Completing the square for a quadratic-plus-quartic potential in three dimensions

(a) A particle in three dimensions has H = −∇² + V with V = r⁴ − r² (ħ²/2m = 1). E₀ is its lowest energy with angular momentum ℓ = 1. Bound E₀ from below by factorizing H, and from above by a trial state.
(b) As in (a), with V = 4r⁴ − r².

Bounds are rounded outwards (lower ones down, upper ones up). Gaps, and the percentages by which bounds miss, come from the rounded numbers as printed.

(a) Writing ψ = rYf(r), with Y a spherical harmonic, makes f a radial function in 5 dimensions, with ∇²f = f″ + 4f′/r and weight r⁴.

For real W(r), integrating ‖f′ + Wf‖² by parts gives H = A†A + U, with A = d/dr + W and U = V + div W − W², where div W = W′ + 4W/r (it is enough to treat f that vanish near r = 0). As A†A ≥ 0, E₀ ≥ inf U, and a number lies under U if the difference can be written with no negative term.

With W = ar, U = r⁴ − (a² + 1)r² + 5a, and inf U is largest near a = 1.52. For W = 3r/2,
  div W = 15/2 and W² = 9r²/4
  U = r⁴ − 13r²/4 + 15/2
  U − 311/64 = r⁴ − 13r²/4 + 169/64 = (r² − 13/8)² ≥ 0
so E₀ ≥ 311/64 > 4.859.

With W = br² + a, U = (1 − b²)r⁴ − (2ab + 1)r² + 6br − a² + 4a/r, and inf U is largest near a = 0.524 and b = 0.955. For W = 19r²/20 + 53/100,
  div W = 57r/10 + 53/(25r) and W² = 361r⁴/400 + 1007r²/1000 + 2809/10000
  U = 39r⁴/400 − 2007r²/1000 + 57r/10 − 2809/10000 + 53/(25r)
  r(U − 281/50) = 39r⁵/400 − 2007r³/1000 + 57r²/10 − 59009r/10000 + 53/25 = (r − 1)²[(39/400)r(r − 2)² + (117/200)(r − 1403/780)² + 95149/624000] + (1849/60000)(r − 67/43)² ≥ 0
so E₀ ≥ 281/50 = 5.62.

Upper bound. The mean energy of any trial state is at least E₀. The state f = e^(−ar²/2) has ⟨rⁿ⁺²⟩/⟨rⁿ⟩ = (n + 5)/(2a), and kinetic energy 5a/2. So ⟨H⟩ = 5a/2 + 35/(4a²) − 5/(2a), which has a minimum near a = 1.74, and a = 5/3 gives E₀ ≤ 25/6 + 63/20 − 3/2 = 349/60 < 5.817.

A more flexible state does better. Take f = (1 + 4r²/5)φ with φ = e^(−6r²/5), so that f′/φ = −48r³/25 − 4r/5. Averaging over the normalized φ², ⟨rⁿ⁺²⟩/⟨rⁿ⟩ = 5(n + 5)/24, so ⟨r²⟩ = 25/24, ⟨r⁴⟩ = 875/576, ⟨r⁶⟩ = 4375/1536 and ⟨r⁸⟩ = 240625/36864. Then
  norm = ⟨16r⁴/25 + 8r²/5 + 1⟩ = 35/36 + 5/3 + 1 = 131/36
  kinetic = ⟨2304r⁶/625 + 384r⁴/125 + 16r²/25⟩ = 21/2 + 14/3 + 2/3 = 95/6
  potential = ⟨16r⁸/25 + 24r⁶/25 − 3r⁴/5 − r²⟩ = 9625/2304 + 175/64 − 175/192 − 25/24 = 11425/2304
and E₀ ≤ (95/6 + 11425/2304)/(131/36) = 47905/8384 < 5.714.

So 5.620 ≤ E₀ ≤ 5.714, a gap of 1.6% of the height above the bottom of the well (5.95). Numerically (uncertified) E₀ ≈ 5.7040. On the same scale the lower bounds 4.859 and 5.620 miss it by 14% and 1.4%, and the upper bounds 5.817 and 5.714 by 1.9% and 0.17%. In the numerical state, and for the last W, ⟨A†A⟩ makes up 3% of E₀ − 281/50 and ⟨U − 281/50⟩ the other 97%.

(b) With W = ar, U = 4r⁴ − (a² + 1)r² + 5a, and inf U is largest near a = 2.59. For W = 5r/2,
  div W = 25/2 and W² = 25r²/4
  U = 4r⁴ − 29r²/4 + 25/2
  U − 46/5 = 4r⁴ − 29r²/4 + 33/10 = 4(r² − 29/32)² + 19/1280 ≥ 0
so E₀ ≥ 46/5 = 9.2.

With W = br² + a, U = (4 − b²)r⁴ − (2ab + 1)r² + 6br − a² + 4a/r, and inf U is largest near a = 0.852 and b = 1.95. For W = 39r²/20 + 21/25,
  div W = 117r/10 + 84/(25r) and W² = 1521r⁴/400 + 819r²/250 + 441/625
  U = 79r⁴/400 − 1069r²/250 + 117r/10 − 441/625 + 84/(25r)
  r(U − 2039/200) = 79r⁵/400 − 1069r³/250 + 117r²/10 − 54503r/5000 + 84/25 = (r − 4/5)²[(79/400)r(r − 2)² + (7041/6400)(r − 13/6)² + 449r/6400 + 6557/76800] + 187r⁴/32000 + 83r³/80000 ≥ 0
so E₀ ≥ 2039/200 = 10.195.

Upper bound. The state f = e^(−ar²/2) has ⟨rⁿ⁺²⟩/⟨rⁿ⟩ = (n + 5)/(2a), and kinetic energy 5a/2. So ⟨H⟩ = 5a/2 + 35/a² − 5/(2a), which has a minimum near a = 2.93, and a = 3 gives E₀ ≤ 15/2 + 35/9 − 5/6 = 95/9 < 10.556.

A more flexible state does better. Take f = (1 + 4r²/3)φ with φ = e^(−2r²), so that f′/φ = −16r³/3 − 4r/3. Averaging over the normalized φ², ⟨rⁿ⁺²⟩/⟨rⁿ⟩ = (n + 5)/8, so ⟨r²⟩ = 5/8, ⟨r⁴⟩ = 35/64, ⟨r⁶⟩ = 315/512 and ⟨r⁸⟩ = 3465/4096. Then
  norm = ⟨16r⁴/9 + 8r²/3 + 1⟩ = 35/36 + 5/3 + 1 = 131/36
  kinetic = ⟨256r⁶/9 + 128r⁴/9 + 16r²/9⟩ = 35/2 + 70/9 + 10/9 = 475/18
  potential = ⟨64r⁸/9 + 80r⁶/9 + 4r⁴/3 − r²⟩ = 385/64 + 175/32 + 35/48 − 5/8 = 2225/192
and E₀ ≤ (475/18 + 2225/192)/(131/36) = 21875/2096 < 10.437.

So 10.195 ≤ E₀ ≤ 10.437, a gap of 2.3% of the height above the bottom of the well (10.5). Numerically (uncertified) E₀ ≈ 10.4270. On the same scale the lower bounds 9.200 and 10.195 miss it by 12% and 2.2%, and the upper bounds 10.556 and 10.437 by 1.2% and 0.095%. In the numerical state, and for the last W, ⟨A†A⟩ makes up 4% of E₀ − 2039/200 and ⟨U − 2039/200⟩ the other 96%.